Cutting a C₁₂H₁₀ hydrocarbon with one pentagon and one hexagon into fragments: lower bounds in the Hubbard model

The molecule is C₁₂H₁₀, with the SMILES C=CC1=Cc2ccccc2C1=C. Its 12 carbons, numbered in that order, have one π orbital each, and the 13 bonds are 1–2–…–12, 3–11 and 5–10. The Hamiltonian is H = −t Σ hᵢⱼ + U Σ nᵢ↑nᵢ↓, where hᵢⱼ = Σσ (c†ᵢσ cⱼσ + h.c.) hops along a bond. Here t = 1 and U = 4, so energies are in units of t.

We bound E₀, the lowest energy of this finite lattice model with 12 π electrons, using interacting pieces of at most six atoms.

Bounds are rounded outwards (lower ones down, upper ones up), unless marked “about”. Gaps and percentages come from the printed numbers.

From above, the best determinant found, which breaks spin symmetry with |n↑ − n↓| up to 0.87, gives −5.698 and a Lanczos vector of spin 0 over 853,776 determinants gives E₀ ≤ −7.307, with a hopping energy of −12.5. For a lower bound, put xᵢ = nᵢ − 1 and qᵢ = xᵢ²/2. Since Σxᵢ = 0, the on-site terms equal 4Σqᵢ, and any multiple μΣxᵢ can be subtracted. If H is cut into pieces, E₀ is at least the sum of their lowest eigenvalues, each taken over all electron numbers N and spins S (Anderson's bound).

Start with the pentagons and hexagons with linking pieces. A linking piece is a bond that those rings miss, with its neighbours if that makes at most six. Each term is shared equally among those of the four pieces that contain it. Here μ = 0.

piece | how many | N, S | energy ≥
−(h₁₂ + h₂₃) − (1/2)h₃₄ − (1/3)h₃,₁₁ + 4(q₁ + q₂) + (4/3)(q₃ + q₁₁) + 2q₄ | 1 | 5, 1/2 | −1.849
−(1/2)(h₃₄ + h₅,₁₀ + h₁₀,₁₁) − (1/3)h₃,₁₁ − h₄₅ + (4/3)(q₃ + q₁₀ + q₁₁) + 2(q₄ + q₅) | 1 | 5, 1/2 | −2.131
−(1/3)h₃,₁₁ − (1/2)h₁₀,₁₁ − h₁₁,₁₂ + (4/3)(q₃ + q₁₀ + q₁₁) + 4q₁₂ | 1 | 4, 1 | −1.307
−(h₅₆ + h₆₇ + h₇₈ + h₈₉ + h₉,₁₀) − (1/2)h₅,₁₀ + 2q₅ + 4(q₆ + q₇ + q₈ + q₉) + (4/3)q₁₀ | 1 | 6, 0 | −3.780

So E₀ ≥ −1.849 − 2.131 − 1.307 − 3.780 = −9.067. The pieces' ground states disagree: ⟨h₁₀,₁₁⟩ is 0.76 in {3, 10, 11, 12} but 1.54 in {3, 4, 5, 10, 11} (the trial state has 0.58), and ⟨q₃⟩ is 0.021 in {3, 10, 11, 12} but 0.143 in {1, 2, 3, 4, 11} (the trial state has 0.120). Moving a little of a term to the piece where it contributes the higher energy raises the sum.

The next table tunes the shares, then adds a free-electron piece that spans the whole graph (its minimum is −Σ|one-electron levels|), and then lets overlapping pieces trade terms Sᵢ·Sⱼ, xᵢxⱼ and longer hops that cancel in the sum. Each entry has its own tuned μ. A piece that lies inside a larger one is dropped.

pieces | how many | atoms in each | equal | tuned | free piece | trades | gap/hopping energy | seconds
bonds | 13 | 2 | −16.77 | −16.64 | −12.62 | −12.62 | 43% | 3.5
stars (an atom and its neighbours) | 10 | 3–4 | −9.97 | −8.67 | −8.67 | −8.63 | 11% | 5.3
connected triples | 18 | 3 | −11.15 | −10.05 | −9.85 | −9.74 | 19% | 7.4
pentagons and hexagons with linking pieces | 4 | 4–6 | −9.07 | −8.41 | −8.41 | −8.29 | 7.9% | 7.1
connected sets of four | 29 | 4 | −11.10 | −8.53 | −8.53 | −8.22 | 7.3% | 33
bonds with all their neighbours | 11 | 4–6 | −9.87 | −8.28 | −8.28 | −7.92 | 4.9% | 35

For the bonds with all their neighbours, the three steps remove 62%, 0% and 14% of the equal shares' gap. The connected sets of four end above the pentagons and hexagons with linking pieces, although the latter have up to six atoms. Without the free piece, the tuned bonds do worse than simply dropping U, which gives about −15.80.

Here is a whole certificate on the bonds with all their neighbours, with the shares from the column “tuned” rounded. Here μ = 0. Two pieces are left with no terms. A piece's slack is its mean in the trial state less its bound.

piece | copies | N, S | energy ≥ | slack
−h₁₂ − 0.9h₂₃ − 0.5h₃₄ − 0.35h₃,₁₁ + 4(q₁ + q₂) + 3.05q₃ + 0.65q₄ − 0.05q₁₁ | 1 | 5, 1/2 | −1.722 | 0.099
−0.1h₂₃ − 0.15(h₃₄ + h₁₀,₁₁) − 0.25(h₃,₁₁ + h₁₁,₁₂) + 0.95q₃ + 0.1q₄ − 0.05q₁₀ + 1.05q₁₁ + q₁₂ | 1 | 6, 0 | −0.547 | 0.056
−0.35h₃₄ − 0.9h₄₅ − 0.55h₅₆ − 0.45h₅,₁₀ + 0.1(q₃ + q₁₀) + 3.1q₄ + 3.4q₅ + 0.45q₆ | 1 | 5, 1/2 | −1.448 | 0.282
−0.4h₃,₁₁ − 0.3(h₅,₁₀ + h₉,₁₀) − 0.7h₁₀,₁₁ − 0.75h₁₁,₁₂ − 0.1q₃ + 2.6q₁₀ + 2.95q₁₁ + 3q₁₂ | 1 | tie, 5 to 7 electrons | −1.464 | 0.148
−0.1(h₄₅ + h₅,₁₀ + h₆₇) − 0.2h₅₆ + 0.15q₄ + 0.75(q₅ + q₆) + 0.1q₇ | 1 | 5, 1/2 | −0.311 | 0.049
−0.25h₅₆ − 0.8h₆₇ − 0.5h₇₈ − 0.2q₅ + 2.65q₆ + 2.9q₇ + 0.7q₈ | 1 | 4, 0 | −1.075 | 0.126
−0.15(h₅,₁₀ + h₁₀,₁₁) − 0.3h₈₉ − 0.5h₉,₁₀ + 0.05(q₅ + q₁₁) + 0.4q₈ + 2.1q₉ + 1.5q₁₀ | 1 | 5, 1/2 | −0.683 | 0.105
−0.1(h₆₇ + h₇₈) − 0.05h₈₉ + 0.15q₆ + 0.5q₇ + 0.4q₈ − 0.05q₉ | 1 | 4, 0 | −0.179 | 0.028
−0.4h₇₈ − 0.65h₈₉ − 0.2h₉,₁₀ + 0.5q₇ + 2.5q₈ + 1.95q₉ − 0.15q₁₀ | 1 | 4, 0 | −0.877 | 0.105

So E₀ ≥ −1.722 − 0.547 − 1.448 − 1.464 − 0.311 − 1.075 − 0.683 − 0.179 − 0.877 = −8.306. The slacks add up to 0.998, which is this certificate's gap up to rounding, and 28% of that lies in the piece on {3, 4, 5, 6, 10}. The best entry in the table of all the cuts gives −7.92 ≤ E₀ ≤ −7.307.